Kerr modes with pair creation on an infinite chain with third-neighbour bonds

The a are boson annihilation operators, with no limit on the numbers n = a†a. H is the sum of h over all shifts of the site numbers. Enclose the ground-state energy per site, e₀, for
  (a) h = −2a₁†a₁ + 2a₁†²a₁² − (6a₁a₂ + 3a₁a₄ + 3a₁² + h.c.)
  (b) h = −8a₁†a₁ + a₁†²a₁² − (a₁a₂ + 3a₁a₄ + 3a₁² + h.c.)
  (c) h = a₁†a₁ + a₁†²a₁² − (3a₁a₂ + a₁a₄ + 8a₁² + h.c.)
  (d) h = 6a₁†a₁ + a₁†²a₁² − (4a₁a₂ + 4a₁a₄ + 6a₁² + h.c.)

Bounds are rounded outwards (lower ones down, upper ones up). Percentages come from the rounded numbers as printed.

(a) With |A|² = A†A, put each term that changes the n's into a square:
  6|a₁ − a₂†|² = 6 + 6a₁†a₁ + 6a₂†a₂ − (6a₁a₂ + h.c.)
  3|a₁ − a₄†|² = 3 + 3a₁†a₁ + 3a₄†a₄ − (3a₁a₄ + h.c.)
  (1/2)|−6 + a₁²|² = 18 + (1/2)a₁†²a₁² − (3a₁² + h.c.)
Since a†²a² = n(n − 1), what is left, up to shifts, is −27 and a function of each whole number n:
  (3/2)n₁(n₁ − 1) − 20n₁ ≥ −77, at n₁ = 7
The squares are nonnegative, so adding all this gives e₀ ≥ −104.

For an upper bound, take coherent states with α = (2.5) in every cell, which replace each a and a† by its α. Then ⟨h⟩ = −2·6.25 + 2·39.0625 − 12·6.25 − 6·6.25 − 6·6.25 = −84.375.

Hence −104 ≤ e₀ ≤ −84.375, a gap of 23% of the trial energy's depth below the vacuum (at 0).

(b) Take
  |a₁ − a₂†|² = 1 + a₁†a₁ + a₂†a₂ − (a₁a₂ + h.c.)
  3|a₁ − a₄†|² = 3 + 3a₁†a₁ + 3a₄†a₄ − (3a₁a₄ + h.c.)
  (3/11)|−11 + a₁²|² = 33 + (3/11)a₁†²a₁² − (3a₁² + h.c.)
What is left, up to shifts, is −37 and
  (8/11)n₁(n₁ − 1) − 16n₁ ≥ −96, at n₁ = 11
So e₀ ≥ −133.

For an upper bound, take coherent states with α = (3.5) in every cell. Then ⟨h⟩ = −8·12.25 + 150.0625 − 2·12.25 − 6·12.25 − 6·12.25 = −119.4375.

Hence −133 ≤ e₀ ≤ −119.4375, a gap of 11% of the trial energy's depth below the vacuum (at 0).

(c) Take
  3|a₁ − a₂†|² = 3 + 3a₁†a₁ + 3a₂†a₂ − (3a₁a₂ + h.c.)
  |a₁ − a₄†|² = 1 + a₁†a₁ + a₄†a₄ − (a₁a₄ + h.c.)
  (2/3)|−12 + a₁²|² = 96 + (2/3)a₁†²a₁² − (8a₁² + h.c.)
What is left, up to shifts, is −100 and
  (1/3)n₁(n₁ − 1) − 7n₁ ≥ −121/3, at n₁ = 11
So e₀ ≥ −421/3 ≥ −140.3334.

For an upper bound, take coherent states with α = (3.5) in every cell. Then ⟨h⟩ = 12.25 + 150.0625 − 6·12.25 − 2·12.25 − 16·12.25 = −131.6875.

Hence −140.3334 ≤ e₀ ≤ −131.6875, a gap of 6.6% of the trial energy's depth below the vacuum (at 0).

(d) Take
  4|a₁ − a₂†|² = 4 + 4a₁†a₁ + 4a₂†a₂ − (4a₁a₂ + h.c.)
  4|a₁ − a₄†|² = 4 + 4a₁†a₁ + 4a₄†a₄ − (4a₁a₄ + h.c.)
  (6/11)|−11 + a₁²|² = 66 + (6/11)a₁†²a₁² − (6a₁² + h.c.)
What is left, up to shifts, is −74 and
  (5/11)n₁(n₁ − 1) − 10n₁ ≥ −60, at n₁ = 11
So e₀ ≥ −134.

For an upper bound, take coherent states with α = (3.5) in every cell. Then ⟨h⟩ = 6·12.25 + 150.0625 − 8·12.25 − 8·12.25 − 12·12.25 = −119.4375.

Hence −134 ≤ e₀ ≤ −119.4375, a gap of 12% of the trial energy's depth below the vacuum (at 0).